Density-matrix bounds for HOSi⁻ as the Si–O bond stretches, (10e, 8o)

The model geometry is Cs, with these bond lengths in Å: Si–O 1.77; O–H 0.96. Angle: H–O–Si 104°. From there Si–O is set to r = 1.5, 1.77, 2.1, 2.6, 3, 3.5 and 4.4 Å, the pieces moving rigidly. At each point H is the Coulomb Hamiltonian of 10 electrons in the 8 natural orbitals of a ¹A′ CASSCF/cc-pVDZ solution, with 7 inner orbitals (6 a′, 1 a″) kept full. This finite model is defined by its integrals in double precision, and its lower bounds say nothing about the continuum.

Orbitals at 1.77 Å (Cs labels; main atomic weights; outer means beyond the valence shells):
1 (a′): on Si; Si 3s 86%, Si 3p 10%
2 (a′): on O; O 2s 75%, O 2p 18%
3 (a′): σ(Si–O); O 2p 71%, Si 3p 14%
4 (a″): O 2pπ
5 (a′): σ(O–H); O 2p 69%, H 1s 25%
6 (a′): σ*(O–H); H 1s 53%, O 2p 25%, non-valence 12%
7 (a″): partly outer O p
8 (a′): partly outer

E(r) is H's lowest singlet eigenvalue, in millihartree (mEh) from −364.289 hartree. The correlation energy will mean its depth below the restricted Hartree–Fock solution of H that is reached from Φ, the closed-shell determinant of these orbitals with most weight in that state. How do the lower bounds hold up along this path, and do MP2 or coupled cluster fall below them?

Energy bounds are rounded outwards (lower ones down, upper ones up), and MP2, CCSD and CCSD(T) energies towards E. The bounds' gaps, and the percentages that follow, come from the printed numbers.

⟨H⟩ is linear in the one- and two-electron density matrices (the moments), so its minimum under conditions that every state obeys is a lower bound, here certified in interval arithmetic. The minimizing moments are called the optimum. With annihilators a, occupations n = a†a and their total N, ⟨B†B⟩ ≥ 0 for any linear combination B of monomials aa (D), a†a† (Q) or a†a (G). For aaa (T1) or a†aa (T2), the three-electron terms cancel in ⟨B†B + BB†⟩ ≥ 0. The moments are spin-invariant, and obey the sum rules ⟨X(N − 10)⟩ = ⟨XS_z⟩ = 0 for X = 1 or a†a.

Full CI gives the trial state Ψ (¹A′), which is numerically exact, so the gaps below are the lower bounds' own slack.
r | natural occupations | weight of Φ | correlation energy | E ≤
1.5 Å | 2.00 2.00 1.98 1.98 1.98 0.02 0.02 0.02 | 0.97 | 91.9 | −45.951
1.77 Å | 2.00 2.00 1.98 1.97 1.97 0.03 0.03 0.02 | 0.96 | 99.5 | −99.158
2.1 Å | 2.00 2.00 1.97 1.97 1.97 0.03 0.03 0.03 | 0.96 | 105 | −81.981
2.6 Å | 2.00 2.00 1.98 1.97 1.96 0.05 0.03 0.02 | 0.95 | 108 | −31.422
3 Å | 2.00 2.00 1.98 1.97 1.95 0.05 0.03 0.02 | 0.95 | 108 | 0.924
3.5 Å | 2.00 2.00 1.98 1.97 1.93 0.07 0.03 0.02 | 0.94 | 109 | 30.249
4.4 Å | 2.00 2.00 1.99 1.98 1.36 0.65 0.03 0.01 | 0.66 | 146 | 53.858

Lower bounds, with each gap as a share of the correlation energy:
r | DQ | DQG | DQG+T1 | DQG+T1+T2
1.5 Å | −481 (473%) | −49.56 (3.9%) | −48.42 (2.7%) | −46.165 (0.23%)
1.77 Å | −579 (482%) | −103.38 (4.2%) | −102.02 (2.9%) | −99.444 (0.29%)
2.1 Å | −593 (487%) | −86.58 (4.4%) | −85.13 (3.0%) | −82.337 (0.34%)
2.6 Å | −543 (474%) | −36.31 (4.5%) | −34.65 (3.0%) | −31.804 (0.35%)
3 Å | −499 (463%) | −4.15 (4.7%) | −2.30 (3.0%) | 0.551 (0.35%)
3.5 Å | −459 (449%) | 24.78 (5.0%) | 26.93 (3.0%) | 29.887 (0.33%)
4.4 Å | −400 (311%) | 46.95 (4.7%) | 51.40 (1.7%) | 53.670 (0.13%)
mean seconds | 0.2 | 0.3 | 0.7 | 4.9

Next is the DQG optimum, uncertified. An eigenvalue is the least value of a condition's mean square over B with coefficients of norm 1 (– if above −10⁻⁵).
r | DQG gap | largest difference from Ψ's occupations | T1 eigenvalue | T2 eigenvalue | gap closed by T1
1.5 Å | 3.609 | 0.0021 | −0.0014 | −0.0019 | 32%
1.77 Å | 4.222 | 0.0025 | −0.0019 | −0.0026 | 32%
2.1 Å | 4.599 | 0.0035 | −0.0020 | −0.0029 | 32%
2.6 Å | 4.888 | 0.0059 | −0.0021 | −0.0034 | 34%
3 Å | 5.074 | 0.0070 | −0.0023 | −0.0041 | 36%
3.5 Å | 5.469 | 0.0082 | −0.0030 | −0.0054 | 39%
4.4 Å | 6.908 | 0.029 | −0.0078 | −0.0097 | 64%

At 1.77 Å, Ψ has the leading weights |22222000⟩ 0.963, |22112011⟩ 0.0070, |22211110⟩ 0.0059 (digits are occupations of that point's natural orbitals, in order). The DQG optimum violates T2, for example on orbitals 3 [σ(Si–O)], 5 [σ(O–H)], 6 [σ*(O–H)], 7 [partly outer O p] and 8 [partly outer]. Take B₁ = a†₇↓a₆↑a₃↑, B₂ = a†₇↓a₈↑a₅↑ and B₃ = a†₇↓a₆↑a₅↑ (braces are anticommutators).
rounded mean of | Ψ | DQG
{B₁†, B₁} = n₃↑n₆↑(1−n₇↓) + (1−n₃↑)(1−n₆↑)n₇↓ = n₇↓ + n₃↑n₆↑ − n₃↑n₇↓ − n₆↑n₇↓ | 0.01163 | 0.01128
{B₂†, B₂} = n₅↑(1−n₇↓)n₈↑ + (1−n₅↑)n₇↓(1−n₈↑) | 0.00980 | 0.00967
{B₃†, B₃} = n₅↑n₆↑(1−n₇↓) + (1−n₅↑)(1−n₆↑)n₇↓ | 0.00128 | 0.00047
{B₁†, B₂} = [(1−n₇↓) + n₇↓]a†₃↑a†₆↑a₈↑a₅↑ = a†₃↑a†₆↑a₈↑a₅↑ | 0.00928 | 0.00979
{B₁†, B₃} = [n₆↑(1−n₇↓) − (1−n₆↑)n₇↓]a†₃↑a₅↑ = (n₆↑ − n₇↓)a†₃↑a₅↑ | 0.00232 | 0.00255
{B₂†, B₃} = [n₅↑(1−n₇↓) − (1−n₅↑)n₇↓]a†₈↑a₆↑ = (n₅↑ − n₇↓)a†₈↑a₆↑ | 0.00153 | 0.00131
For B = B₁ − B₂ − 2B₃, the last column gives ⟨B†B + BB†⟩ = 0.01128 + 0.00967 + 4×0.00047 − 2×0.00979 − 4×0.00255 + 4×0.00131 = −0.00171, against 0.00483 in Ψ. Alone, this 3×3 block gives E ≥ −103.36, closing 0.5% of the gap.

That optimum also violates T1, for example on orbitals 3 [σ(Si–O)], 6 [σ*(O–H)] and 8 [partly outer]. Take B₁ = a₈↑a₆↓a₃↑ and B₂ = a₈↓a₈↑a₃↑.
rounded mean of | Ψ | DQG
{B₁†, B₁} = n₃↑n₆↓n₈↑ + (1−n₃↑)(1−n₆↓)(1−n₈↑) = 1 − n₃↑ − n₆↓ − n₈↑ + n₃↑n₆↓ + n₃↑n₈↑ + n₆↓n₈↑ | 0.00083 | 0.00102
{B₂†, B₂} = n₃↑n₈↑n₈↓ + (1−n₃↑)(1−n₈↑)(1−n₈↓) | 0.00122 | 0.00068
{B₁†, B₂} = −[n₃↑n₈↑ − (1−n₃↑)(1−n₈↑)]a†₆↓a₈↓ = (1 − n₃↑ − n₈↑)a†₆↓a₈↓ | 0.00063 | 0.00108
In the last column the cross term's size exceeds the Cauchy–Schwarz limit √(0.00102×0.00068) = 0.00083. For B = B₁ − B₂, ⟨B†B + BB†⟩ = 0.00102 + 0.00068 − 2×0.00108 = −0.00046, against 0.00079 in Ψ. Alone, this 2×2 block gains next to nothing.

At 4.4 Å, where the DQG gap is largest in mEh, Ψ has the leading weights |22222000⟩ 0.664, |22220200⟩ 0.314, |22202020⟩ 0.0057. The DQG optimum violates T1, for example on orbitals 3 [O 2pπ], 5 [σ(Si–O)], 6 [σ*(Si–O)] and 8 [outer O p]. Take B₁ = a₈↑a₆↓a₃↑ and B₂ = a₈↑a₅↓a₃↑.
rounded mean of | Ψ | DQG
{B₁†, B₁} = n₃↑n₆↓n₈↑ + (1−n₃↑)(1−n₆↓)(1−n₈↑) = 1 − n₃↑ − n₆↓ − n₈↑ + n₃↑n₆↓ + n₃↑n₈↑ + n₆↓n₈↑ | 0.0005 | 0.0082
{B₂†, B₂} = n₃↑n₅↓n₈↑ + (1−n₃↑)(1−n₅↓)(1−n₈↑) | 0.0004 | 0.0056
{B₁†, B₂} = [n₃↑n₈↑ − (1−n₃↑)(1−n₈↑)]a†₆↓a₅↓ = −(1 − n₃↑ − n₈↑)a†₆↓a₅↓ | 0.0000 | 0.0092
In the last column the cross term's size exceeds the Cauchy–Schwarz limit √(0.0082×0.0056) = 0.0068. For B = B₁ − B₂, ⟨B†B + BB†⟩ = 0.0082 + 0.0056 − 2×0.0092 = −0.0046, against 0.0009 in Ψ. Alone, this 2×2 block gives E ≥ 47.13, closing 2.6% of the gap.

That optimum also violates T2, for example on orbitals 3 [O 2pπ], 5 [σ(Si–O)], 6 [σ*(Si–O)] and 8 [outer O p]. Take B₁ = a†₅↓a₈↑a₃↑ and B₂ = a†₆↓a₈↑a₃↑.
rounded mean of | Ψ | DQG
{B₁†, B₁} = n₃↑(1−n₅↓)n₈↑ + (1−n₃↑)n₅↓(1−n₈↑) = n₅↓ − n₃↑n₅↓ + n₃↑n₈↑ − n₅↓n₈↑ | 0.0003 | 0.0081
{B₂†, B₂} = n₃↑(1−n₆↓)n₈↑ + (1−n₃↑)n₆↓(1−n₈↑) | 0.0003 | 0.0054
{B₁†, B₂} = −[n₃↑n₈↑ − (1−n₃↑)(1−n₈↑)]a†₆↓a₅↓ = (1 − n₃↑ − n₈↑)a†₆↓a₅↓ | 0.0000 | −0.0092
In the last column the cross term's size exceeds the Cauchy–Schwarz limit √(0.0081×0.0054) = 0.0066. For B = B₁ + B₂, ⟨B†B + BB†⟩ = 0.0081 + 0.0054 − 2×0.0092 = −0.0049, against 0.0006 in Ψ. Alone, this 2×2 block gives E ≥ 47.11, closing 2.3% of the gap.

MP2, CCSD (iterated from the CISD amplitudes) and CCSD(T) are floating-point values for the same H, on the restricted Hartree–Fock solution that Φ relaxes to. A value below a lower bound is marked with the first rung that shows it. Unmarked values lie above E.
r | HOMO–LUMO gap (hartree) | MP2 | CCSD | CCSD(T)
1.5 Å | 1.13 | −41.5 | −45.45 | −45.58
1.77 Å | 1.16 | −95.0 | −98.48 | −98.66
2.1 Å | 1.04 | −78.8 | −81.10 | −81.36
2.6 Å | 0.86 | −29.0 | −30.42 | −30.73
3 Å | 0.75 | 3.2 | 1.96 | 1.62
3.5 Å | 0.61 | 32.4 | 31.52 | 30.93
4.4 Å | 0.18 | 105.2 | 60.6 | −35.5 < DQG
CCSD(T) is below this H's exact energy at 4.4 Å, by at least 53.670 − (−35.5) = 89.17 mEh (61% of the correlation energy).

One point's lower bound and another's upper bound enclose E(4.4 Å) − E(1.77 Å), which the trial energies put at 153.016.
conditions | at least | at most | width over that
DQG | 46.95 − (−99.158) = 146.108 | 53.858 − (−103.38) = 157.238 | 7.3%
DQG+T1 | 51.40 − (−99.158) = 150.558 | 53.858 − (−102.02) = 155.878 | 3.5%
DQG+T1+T2 | 53.670 − (−99.158) = 152.828 | 53.858 − (−99.444) = 153.302 | 0.31%
DQG proves that 1.77 Å is the lowest of these points in this orbital space, whereas DQ cannot rule out 1.5 Å, 2.1 Å, 2.6 Å, 3 Å, 3.5 Å or 4.4 Å.